Relaxation rate of a facilitated spin chain with additive rates

In equilibrium the sites of an infinite chain independently hold 0 or 1, with probabilities 1/4 and 3/4. Site i is redrawn at a rate equal to the number of the sets {i + 1}, {i − 1, i + 3} and {i + 2, i + 3} that hold only 1's. Bound the generator's gap Δ.

All bounds are rounded outwards (lower ones down, upper ones up). The percentage width comes from the printed bounds, as does the percentage after “at least”, which is rounded down.

Minus the generator is H = Σhᵢ, where hᵢ = g(1 − average over site i), and the rate g depends on the context, which is written with a dot for that site. A site with 111 on its right is always mobile, so that string can spread to free any site, and only constants are invariant.

On 2 free sites (in parentheses) between fixed ones, the slowest blocks of H are
0(00,01,10,11)011 (and 2 more with this spectrum): [[3,−3,0,0], [−1,4,0,−3], [0,0,6,−6], [0,−1,−2,3]]/4, characteristic polynomial x(16x³ − 64x² + 75x − 24), eigenvalues 0, 0.523, 1.35, 2.13
0(00,01,10,11)100 (and 1 more with this spectrum): [[3,−3,0,0], [−1,4,0,−3], [0,0,3,−3], [0,−1,−1,2]]/4, eigenvalues 0, 1/2, 1, 3/2
0(00,01,10,11)110: [[6,−3,−3,0], [−1,7,0,−6], [−1,0,4,−3], [0,−2,−1,3]]/4, eigenvalues 0, 1, 3/2, 5/2
0(01,11)000 (and 3 more with this spectrum): [[3,−3], [−1,1]]/4, eigenvalues 0, 1
0(01,10,11)001 (and 1 more with this spectrum): [[3,0,−3], [0,3,−3], [−1,−1,2]]/4, eigenvalues 0, 3/4, 5/4
1(00,01,10,11)011: [[6,−3,−3,0], [−1,7,0,−6], [−1,0,7,−6], [0,−2,−2,4]]/4, characteristic polynomial x(4x − 7)(4x² − 17x + 16), eigenvalues 0, (17 − √33)/8, 7/4, (17 + √33)/8
1(00,01,10,11)110: [[9,−3,−6,0], [−1,10,0,−9], [−2,0,5,−3], [0,−3,−1,4]]/4, eigenvalues 0, 1, 5/2, 7/2

On 3 free sites, the slowest blocks of H are
0(000,001,010,011,100,101,110,111)011 (and 1 more with this spectrum): [[3,−3,0,0,0,0,0,0], [−1,4,0,−3,0,0,0,0], [0,0,9,−6,0,0,−3,0], [0,−1,−2,6,0,0,0,−3], [0,0,0,0,6,−3,−3,0], [0,0,0,0,−1,7,0,−6], [0,0,−1,0,−1,0,8,−6], [0,0,0,−1,0,−2,−2,5]]/4, characteristic polynomial x(2x − 3)(128x⁶ − 1344x⁵ + 5504x⁴ − 11136x³ + 11570x² − 5715x + 1002), eigenvalues 0, 0.372, 0.917, 1.41, 3/2, …
0(000,001,010,011,100,101,110,111)100: [[3,−3,0,0,0,0,0,0], [−1,7,0,−3,0,−3,0,0], [0,0,6,−3,0,0,−3,0], [0,−1,−1,8,0,0,0,−6], [0,0,0,0,3,−3,0,0], [0,−1,0,0,−1,5,0,−3], [0,0,−1,0,0,0,4,−3], [0,0,0,−2,0,−1,−1,4]]/4, characteristic polynomial x(2x − 1)(x − 1)(2x − 3)²(x − 2)(4x² − 14x + 7), eigenvalues 0, 1/2, (7 − √21)/4, 1, 3/2 (×2), …
0(001,011,101,111)000 (and 1 more with this spectrum): [[3,−3,0,0], [−1,4,0,−3], [0,0,3,−3], [0,−1,−1,2]]/4, eigenvalues 0, 1/2, 1, 3/2

A short certificate, checked exactly, is M = 0.13{h₁,h₂} + 0.15{h₂,h₃} + 0.72{h₃,h₄} + 0.45{h₁,h₃} + 0.55{h₂,h₄} + {h₁,h₄} + ΣᵢΣ_P aᵢ(P) g(P) Pᵢ ≥ 0, where h = Σg(P) P, with one projector P for each context:
context | g | a₁, a₂, a₃, a₄ | g − Σa
0·011 | 1 | 0.54, 0.4, −0.65, 0.33 | 0.38
0·100 | 1 | 0.01, 0.08, 0.14, 0.39 | 0.38
0·101 | 1 | −0.35, 0.08, 0.5, 0.39 | 0.38
0·110 | 1 | 0.06, −0.1, 0.4, 0.26 | 0.38
0·111 | 2 | 0.5, 0.2, 0.75, 0.17 | 0.38
1·001 | 1 | 0.98, −0.6, 0.03, 0.21 | 0.38
1·011 | 2 | 1.2, 0.6, −0.55, 0.37 | 0.38
1·100 | 1 | 0.02, 0.1, 0.2, 0.3 | 0.38
1·101 | 2 | 0.3, 0.4, 0.3, 0.62 | 0.38
1·110 | 1 | 0.06, 0.2, 0.36, 0 | 0.38
1·111 | 3 | 0.3, −0.1, 0.5, 1.92 | 0.38
The anticommutators have total weight 1 at each distance up to 3, as in H², and farther terms commute and have products ≥ 0. So the translates of M add up to at most H² − 0.38H, and Δ ≥ 0.38.

Upper bounds. A test function Σₓe^(ikx)uₓ gives Δ ≤ f/S, its Dirichlet form over its variance, per site. Below, [w] is 1 where the string w occurs and 0 elsewhere. For u = [000000] at k = 0, f sums probability × rate × |change|² over one direction of each move that contributes: 00000(1→0)011 27/262144 × 1/4 × 4; 00000(1→0)10 9/65536 × 1/4 × 1; 00000(1→0)110 27/262144 × 1/4 × 1; 00000(1→0)111 81/262144 × 1/2 × 1; 10000(1→0)011 81/262144 × 1/4 × 1. S is the Fourier sum of the covariances at all distances, and both come from unrounded values. The best few distinct bounds from each length of string, with k the best multiple of π/2 or π/3 for each u:
u | mean | covariance at distance 0, 1, … | k | S | f | Δ ≤
[0] | 1/4 | 3/16 | 0 | 3/16 | 45/128 | 15/8
[00] | 1/16 | 15/256, 3/256 | 0 | 21/256 | 261/2048 | 87/56
[10] | 3/16 | 39/256, −9/256 | π | 57/256 | 891/2048 | 297/152
[000] | 1/64 | 63/4096, 15/4096, 3/4096 | 0 | 99/4096 | 261/8192 | 29/22
[101] | 9/64 | 495/4096, −81/4096, 27/4096 | π | 711/4096 | 2835/8192 | 315/158
[0000] | 1/256 | 255/65536, 63/65536, 15/65536, 3/65536 | 0 | 417/65536 | 207/32768 | 138/139
[00000] | 1/1024 | 0.000976, 0.000243, 0.0000601, 0.0000143, … | 0 | 1695/1048576 | 207/131072 | 552/565
[000000] | 1/4096 | 0.000244, 0.0000610, 0.0000152, 3.76×10⁻⁶, … | 0 | 6813/16777216 | 207/524288 | 736/757
Optimizing u on 2, 3, 7, 9 sites (2, 4, 64, 256 parameters, 0.4 s) gives Δ ≤ 1.47, 1.21, 0.688, 0.641 at k = 0.

Lower bounds. Let εₘ be the least nonzero level of m consecutive terms with the worst fixed boundary. Terms more than 3 apart commute, so their products are ≥ 0, and ‖h‖ ≤ 3. Squaring the block and adding its translates, as Knabe did, then gives Δ ≥ (mεₘ − 3² × 3)/(m − 3), which no length below makes positive. More flexibly, a semidefinite program makes Σᵢⱼhᵢhⱼ/(m − |i − j|) − γΣhᵢ/m + Y⊗1 − 1⊗Y ≥ 0 on the block, where Y acts on the excited states of m − 1 terms, within each class of strings that they connect. Over all translates Y cancels and only distant products are missing, so H² ≥ γH and Δ ≥ γ.
m | largest matrix | εₘ ≥ | that boundary | unknowns in Y | γ | seconds
4 | 16 | 0.3720 | 0…011 | 342 | 0.482 | 0.2
5 | 32 | 0.3671 | 0…011 | 1490 | 0.499 | 1
6 | 64 | 0.3624 | 0…011 | 6210 | 0.499 | 36
7 | 128 | 0.3609 | 0…011 | – | not run | 0.1
8 | 256 | 0.3603 | 0…011 | – | not run | 0.6

What mattered at m = 5. Each version of that inequality is limited by a worst block state (uncertified), whose products at distance 0, 1, … add up to about the best γ, in units of its energy. With Y = 0 it has 7, 7, 5, 61, 20% of its energy on successive terms, whereas Y forces equal shares.
version | % of its energy in the leading contexts | products by distance | γ
Y = 0 | 0·101: 61, 0·011: 24, 1·001: 6, 0·110: 4, the rest: 5 | 1.0371, −0.4045, −0.1741, −0.4265, 0.0075 | 0.0394
no products beyond distance 3 | 0·011: 26, 0·100: 25, 0·111: 16, 0·110: 14, the rest: 19 | 1.214, −0.187, −0.383, −0.151 | 0.494
full | 0·100: 37, 1·110: 37, 0·110: 13, 1·100: 13 | 1.000, −0.500, ≈0, ≈0, ≈0 | 0.499

So 0.499 ≤ Δ ≤ 0.641, a width of 22% of the upper bound. The level ε₈ ≤ 0.3604, with <1, <1, 1, 3, 9, 10, 53, 24% of its energy on successive terms, lies at least 27% below Δ: the ends put it inside the bulk gap.